Electron capture from hydrogen (n = 3) into Ne⁹⁺ (n = 19)

An electron in ℝ³ has H = −½Δ − 10/r_A − 1/r_B in atomic units, with A and B fixed R apart. In ξ = (r_A+r_B)/R and η = (r_B−r_A)/R, the level 19xδ of NeH¹⁰⁺ has axial angular momentum m = 2, no node in ξ and 16 nodes in η, and 20yδ has one more in η (the names are those of the united atom). How close do their energies E come for 90 ≤ R ≤ 110?

Bounds are rounded outwards (lower ones down, upper ones up). Percentages and the tables' bounds on the gap come from the printed numbers.

A's n = 19 parabolic state with n₁ = 0, n₂ = 16 has E ≈ −0.1385 − 1/R − 228/(5R²) − 2123/R³, and B's n = 3 state with n₂ = 0 has E ≈ −1/18 − 10/R + 360/R³. To order 1/R these uncertified curves meet at 9/(539/6498) = 109, and with all their terms at 100. Their combinations have 16 + 0 = 16 or 17 nodes in η.

With E = −2p²/R², 2r_Ar_B(H−E) is the sum of X = −∂(ξ²−1)∂ + 4/(ξ²−1) + p²(ξ²−1) − 11Rξ on ξ > 1 and Y = −∂(1−η²)∂ + 4/(1−η²) + p²(1−η²) − 9Rη on |η| < 1. Both levels use X's lowest eigenvalue α, with Y's 17th or 18th β. Those never coincide, so 19xδ and 20yδ can't cross. As α + β grows with p and vanishes at a level, the level is above a trial energy exactly when α + β > 0 there. On Laguerre and Legendre series, X and Y are diagonal plus a sum of squares. Dropping the squares beyond a cut gives exact floors under α and β, and zeroing the coefficients beyond it gives ceilings.
At R = 97.9 and p = 27.53, 19xδ has α ≤ −979.3 and β ≤ 978.9, so α + β ≤ −0.4, and 20yδ has α ≥ −979.4 and β ≥ 979.7, so α + β ≥ 0.3. In Y, 757.9(1−η²) − 881.1η crests at η = −0.58 with the value 1014.0, 35.1 above 19xδ's β ≈ 978.9, so the electron has to tunnel from B to A.

At 97.9, cuts at N Laguerre and L Legendre terms give:
N | L | 19xδ | 20yδ | apart by at least | time
4 | 39 | [−0.192, −0.158] | [−0.174, −0.154] | overlap | 40 ms
4 | 42 | [−0.1608, −0.1581] | [−0.1587, −0.1573] | overlap | 40 ms
4 | 46 | [−0.15876, −0.15829] | [−0.15840, −0.15797] | overlap | 50 ms
5 | 46 | [−0.158348, −0.158298] | [−0.158021, −0.157982] | 0.000277 | 50 ms
5 | 50 | [−0.158312, −0.158307] | [−0.157996, −0.157990] | 0.000311 | 50 ms
6 | 50 | [−0.158308, −0.158307] | [−0.157992, −0.157990] | 0.000315 | 50 ms

From 90 to 110 the two trade places. The last column has each one's probability (uncertified) of being on B's side of the crest in Y's potential.
R | 19xδ | 20yδ | gap ≤ | on B
90 | [−0.1674, −0.1673] | [−0.1622, −0.1621] | 0.0053 | 0.97, 0.05
97 | [−0.15916, −0.15915] | [−0.15850, −0.15849] | 0.00067 | 0.91, 0.09
97.5 | [−0.15866, −0.15865] | [−0.15825, −0.15824] | 0.00042 | 0.77, 0.23
97.9 | [−0.1583078, −0.1583077] | [−0.1579909, −0.1579908] | 0.000317 | 0.43, 0.57
98.2 | [−0.15812, −0.15811] | [−0.15774, −0.15773] | 0.00039 | 0.19, 0.81
99 | [−0.15775, −0.15774] | [−0.15695, −0.15694] | 0.00081 | 0.03, 0.97
110 | [−0.1543, −0.1542] | [−0.1467, −0.1466] | 0.0077 | <0.01, >0.99

A table says nothing between its rows, but the product RE falls as R grows, by the virial theorem. So on a stretch [x, y] the gap is at least (y × 20yδ's floor at y − x × 19xδ's ceiling at x)/y. For instance,
on [104.9, 110], (104.9×0.1556 − 110×0.1467)/110 ≥ 0.00168;
on [102, 104.9], (102×0.1566 − 104.9×0.1512)/104.9 ≥ 0.00107;
on [100.4, 102], (100.4×0.1571 − 102×0.154)/102 ≥ 0.000635;
on [97.92, 98.02], (97.92×0.15829 − 98.02×0.1579)/98.02 ≥ 0.000228;
on [97.82, 97.92], (97.82×0.15836 − 97.92×0.15798)/97.92 ≥ 0.000218;
on [97.71, 97.82], (97.71×0.15845 − 97.82×0.15805)/97.82 ≥ 0.000221;
on [93.4, 95.4], (93.4×0.1632 − 95.4×0.1593)/95.4 ≥ 0.000478;
on [90, 93.4], (90×0.1673 − 93.4×0.1603)/93.4 ≥ 0.000909.
19 stretches prove a gap of at least 0.000200, 34 stretches (2.4 s) prove 0.000290, and 70 stretches (4.7 s) prove 0.000312. So the least gap is in [0.000312, 0.000317], which fixes it to 1.6%; its top end is 0.57% of hydrogen's n = 3 binding energy.

The slopes of the two series differ by 9/R² − 91.2/R³ − 7448/R⁴ = 0.000761 at R = 97.9. With that, Landau–Zener theory (no bound) gives even odds of capture in one passage at the radial speed π(0.000317)²/(2 ln 2 × 0.000761) = 0.00030.